Freezing one spin at a time: a lower bound for a C₁₂H₁₀ dication with one square and one hexagon in the Hubbard model

The neutral parent is C₁₂H₁₀, with the SMILES [CH2]C(=C)C1=C([CH2])c2ccccc21. Its 12 carbons, numbered in that order, have one π orbital each, and the 13 bonds are 1–2–3, 4–5–6, 7–8–9–10–11–12, 2–4, 4–12, 5–7 and 7–12. The Hamiltonian is H = −t Σ hᵢⱼ + U Σ nᵢ↑nᵢ↓, where hᵢⱼ = Σσ (c†ᵢσ cⱼσ + h.c.) hops along a bond. Here t = 1 and U = 3, so energies are in units of t.

We bound E₀, the lowest energy of this finite lattice model with 10 π electrons, from below using only 12×12 matrices.

Bounds are rounded outwards (lower ones down, upper ones up), unless marked “about”. Gaps and percentages come from the printed numbers.

The Hückel levels are ±2.516, ±1.750, ±1.414, ±1.079, ±0.666 and 0 (twice), so 10 free electrons close a shell below a gap of 0.666. Minimizing the one-body part and the interaction separately gives about −14.85. From above, the best determinant found, with Sᶻ = 1, gives −8.787 and a Lanczos vector of spin 0 over 627,264 determinants gives E₀ ≤ −9.900, a correlation energy of 1.113.

Every multiplet has a state with five electrons of each spin. Write H = H↑ + H↓, where H↑ has the up spins' one-body terms and half of the interaction. The down electrons don't move in H↑ (a Falicov–Kimball model), so its minimum is found by freezing them on five atoms, raising those by 1.5, and filling the lowest five levels. H↓ has the same minimum. There are 792 patterns, in 582 symmetry classes, and all were bounded in interval arithmetic in 0.04 s. These are the lowest eight and the highest two. A bond is cut if just one of its ends holds a frozen electron.

frozen on | equivalent patterns | bonds cut | moving electrons there | energy ≥
{1, 3, 4, 6, 7} | 1 | 9 | 0.78 | −5.7211
{1, 3, 4, 6, 11} | 1 | 8 | 0.78 | −5.7107
{1, 3, 4, 6, 9} | 1 | 8 | 0.78 | −5.7088
{1, 3, 4, 6, 10} | 1 | 8 | 0.82 | −5.6444
{1, 3, 4, 6, 8} | 1 | 8 | 0.82 | −5.6365
{1, 3, 4, 7, 11} | 1 | 10 | 0.86 | −5.6308
{1, 3, 4, 9, 11} | 1 | 9 | 0.86 | −5.6300
{1, 3, 4, 7, 9} | 1 | 10 | 0.87 | −5.6240
{2, 7, 8, 9, 10} | 1 | 6 | 0.79 | −4.5531
{2, 9, 10, 11, 12} | 1 | 6 | 0.80 | −4.5500

With {1, 3, 4, 6, 7} frozen, the filled levels are −2.066, −1.468, −1.007, −0.914 and −0.266, and the next is 0.817. Before rounding, the filled levels add up to the table's first energy, so E₀ ≥ 2×(−5.7211) = −11.4422. That closes 69% of the distance from −14.85 to the upper bound and leaves 139% of the correlation energy.

Nothing yet makes the frozen and the moving electrons share one density, as the two spins do at Sᶻ = 0 in any multiplet. Adding Σ wᵢ(nᵢ↑ − nᵢ↓) to H↑ and subtracting it from H↓ leaves H unchanged, and keeps the halves mirror images. A moving electron now pays wᵢ and a frozen one −wᵢ. The table gives mean densities per spin and atom for the pattern above, each rounded on its own, and tuned values of w, with w₁ = 0.

equivalent atoms | frozen | moving | trial state | w
1, 3 | 1 | 0.11 | 0.29 | 0
2 | 0 | 0.70 | 0.40 | 0.24
4 | 1 | 0.19 | 0.37 | 0.08
5 | 0 | 0.74 | 0.47 | 0.2
6 | 1 | 0.15 | 0.47 | 0.07
7 | 1 | 0.23 | 0.45 | 0.17
8 | 0 | 0.62 | 0.47 | 0.19
9 | 0 | 0.48 | 0.44 | 0.17
10 | 0 | 0.58 | 0.47 | 0.19
11 | 0 | 0.48 | 0.44 | 0.17
12 | 0 | 0.62 | 0.45 | 0.2

lowest patterns now | bonds cut | filled levels' sum ≥ | Σw over the pattern | energy ≥
{1, 7, 9, 10, 12} | 7 | −4.4985 | 0.73 | −5.2285
{1, 5, 6, 10, 12} | 8 | −4.5653 | 0.66 | −5.2253
{1, 5, 6, 8, 12} | 8 | −4.5631 | 0.66 | −5.2231
{5, 6, 9, 11, 12} | 7 | −4.4130 | 0.81 | −5.2230
{1, 2, 5, 6, 12} | 7 | −4.5109 | 0.71 | −5.2209
{1, 3, 4, 5, 8} | 8 | −4.7507 | 0.47 | −5.2207

So E₀ ≥ 2×(−5.2285) = −10.4570, and the gap shrinks by 64%, to 50% of the correlation energy. For other U and electron numbers N the same steps give:

U | N | a lowest pattern at w = 0 | bonds cut | E₀ ≥ | with tuned w | E₀ ≤ (determinant)
−4 | 10 | {2, 5, 8, 10, 12} | 13 | −28.255 | −27.734 | −25.879
0.5 | 10 | {1, 3, 4, 6, 7} | 9 | −14.097 | −13.813 | −13.739
2 | 10 | {1, 3, 4, 6, 7} | 9 | −12.321 | −11.434 | −10.456
4 | 10 | {1, 3, 4, 6, 7} | 9 | −10.735 | −9.744 | −7.526
8 | 10 | {1, 3, 4, 6, 9} | 8 | −9.051 | −8.172 | −5.189
16 | 10 | {1, 3, 6, 10, 11} | 5 | −8.052 | −7.285 | −4.474
3 | 8 | {1, 3, 5, 6} | 4 | −11.974 | −10.911 | −9.491
3 | 12 | {2, 4, 6, 7, 9, 11} | 12 | −9.171 | −9.171 | −7.343